Certifying the spin gap of a C₁₂H₁₂ non-Kekulé diradical with one square in the Pariser–Parr–Pople model

The molecule is C₁₂H₁₂, with the SMILES [CH2]C1=CC(=C)C1=C([CH2])C(=C)C=C. Its 12 carbons, numbered in that order, have one π orbital each, and the 12 bonds are 1–2–3–4–5, 6–7–8, 9–10, 11–12, 2–6, 4–6, 7–9 and 9–11. The Hamiltonian is H = −t Σ hᵢⱼ + U Σ nᵢ↑nᵢ↓ + Σ Vᵢⱼ(nᵢ − 1)(nⱼ − 1), where hᵢⱼ = Σσ (c†ᵢσ cⱼσ + h.c.) hops along a bond. Here t = 2.4 eV and U = 11.26 eV. The geometry is idealized as flat, with bonds of 1.4 Å, regular rings, radial bonds from the rings and 120° angles in the chains; 2–6–7–8, 6–7–9–11 and 7–9–11–12 are trans. The last sum has each pair of atoms once. At r Å apart, Vᵢⱼ is Ohno's form U/√(1 + (Ur/14.4)²) rounded to 0.01 eV, which at the shortest distances gives 7.59 eV at 1.40 Å, 6.11 eV at 1.98 Å and 5.31 eV at 2.39 Å.

For 12 π electrons in this finite lattice model, E(S) is the lowest energy with total spin S. Which spin lies lowest, and by how much?

Bounds are rounded outwards (lower ones down, upper ones up). Gaps and ratios come from the rounded numbers.

The Hückel levels are ±5.819, ±4.543, ±2.661, ±2.400, ±1.334 and 0 (twice) eV, so 12 free electrons leave an open shell, with two in the two orbitals at 0 eV. That level is spanned by |1⟩ − |3⟩ + |5⟩ and |3⟩ − |6⟩ + |8⟩. Atoms 1, 3, 5, 6, 8, 9 and 12 form one sublattice, against five in the other, so Ovchinnikov's rule suggests S = 1. The table has the first four of the seven possible spins.

S | multiplets | free electrons | E(S) ≤ (Lanczos vector)
0 | 226,512 | −33.51 | −23.334
1 | 382,239 | −33.51 | −23.865
2 | 196,625 | −30.85 | −21.909
3 | 44,044 | −26.05 | −18.439

The trial states suggest Δ = E(0) − E(1) ≈ 0.531 eV, but a positive lower bound on Δ needs a lower bound on E(0) above −23.865 eV. We minimize ⟨H⟩ over moments for which ⟨A†B⟩ is a positive semidefinite matrix, and verify the dual solution in interval arithmetic. The sector enters as ⟨A†Z⟩ = 0 for Z = Σnᵢ − 12 and the total Sᶻ − S and S⁺, which annihilate a multiplet's top state. Moments are averaged over particle–hole conjugation. Rung 0 draws A and B from 1, cᵢσ, nᵢ, nᵢ↑nᵢ↓, cᵢ↑cᵢ↓ and the spins Sᵢ, and each later rung adds a family, all together with adjoints, spin-rotated images and i ↔ j.

rung | added | moments | seconds | E(0) ≥ | E(1) ≥ | Δ ≥ | Δ ≤
0 | – | 311 and 552 | 0.5 | −33.515 | −33.515 | −9.650 | 10.181
1 | nᵢ↓cᵢ↑ on the 12 atoms | 408 and 750 | 0.7 | −28.511 | −28.077 | −4.646 | 4.743
2 | c†ᵢσ cⱼσ′ and cᵢσ cⱼσ′ on the 12 bonds | 867 and 1850 | 5.5 | −25.801 | −25.259 | −1.936 | 1.925
3 | Sᶻᵢcⱼ↑ + S⁻ᵢcⱼ↓ on the 12 bonds | 1205 and 2526 | 13 | −24.910 | −24.754 | −1.045 | 1.420
4 | nᵢcⱼ↑ on the 12 bonds | 1739 and 3609 | 33 | −24.601 | −24.447 | −0.736 | 1.113

No rung proves Δ > 0: the last leaves 1.267 eV between the bounds on E(0), which is 2.4 times the expected gap. The differences of each rung's two lower bounds, −0.434, −0.542, −0.156 and −0.154 eV from rung 1 on, are only estimates, and rungs 1, 2, 3 and 4 have the sign opposite to the trial states'.

Fixing Sᶻ = 0 alone could never prove this order, since the triplet has such a component too. At rung 2 the bound with no condition on the spin is −25.902 eV, against −25.801 eV for S = 0.

Some uncertified moments at rung 4, beside the trial states', are:

moment | S = 0, optimum | S = 0, trial | S = 1, optimum | S = 1, trial
⟨Sᶻ₁⟩ | 0.000 | 0.000 | 0.211 | 0.235
⟨Sᶻ₂⟩ | 0.000 | 0.000 | −0.054 | −0.083
⟨Sᶻ₃⟩ | 0.000 | 0.000 | 0.272 | 0.309
⟨Sᶻ₄⟩ | 0.000 | 0.000 | −0.055 | −0.083
⟨Sᶻ₅⟩ | 0.000 | 0.000 | 0.212 | 0.236
⟨Sᶻ₆⟩ | 0.000 | 0.000 | 0.199 | 0.244
⟨Sᶻ₇⟩ | 0.000 | 0.000 | −0.042 | −0.068
⟨Sᶻ₈⟩ | 0.000 | 0.000 | 0.228 | 0.222
⟨h₁₂⟩ | 1.372 | 1.402 | 1.390 | 1.419
⟨h₂₃⟩ | 0.924 | 1.034 | 0.894 | 0.875
⟨h₂₆⟩ | 0.759 | 0.518 | 0.759 | 0.718
⟨h₃₄⟩ | 0.923 | 1.036 | 0.896 | 0.876
⟨h₄₅⟩ | 1.372 | 1.401 | 1.389 | 1.417
⟨h₄₆⟩ | 0.760 | 0.514 | 0.754 | 0.720
⟨h₆₇⟩ | 1.085 | 1.273 | 1.046 | 0.993
⟨h₇₈⟩ | 1.289 | 1.114 | 1.314 | 1.407
electrons per orbital at −2.400 | 1.909 | 1.885 | 1.904 | 1.893
electrons per orbital at −1.334 | 1.873 | 1.860 | 1.843 | 1.868
electrons per orbital at 0.000 | 1.000 | 1.000 | 1.000 | 1.000
electrons per orbital at 1.334 | 0.127 | 0.140 | 0.157 | 0.132

For the plain Hubbard model on the same graph, in units of t, the first rungs give these lower bounds on Δ.

model | E(1) ≤ | E(0) ≤ | difference | rung 1 | rung 2 | rung 3
Hubbard, U = 1t | −11.415 | −11.290 | 0.125 | −0.333 | −0.333 | −0.103
Hubbard, U = 2t | −9.355 | −9.155 | 0.200 | −0.676 | −0.655 | −0.194
Hubbard, U = 4t | −6.496 | −6.256 | 0.240 | −1.134 | −1.011 | −0.297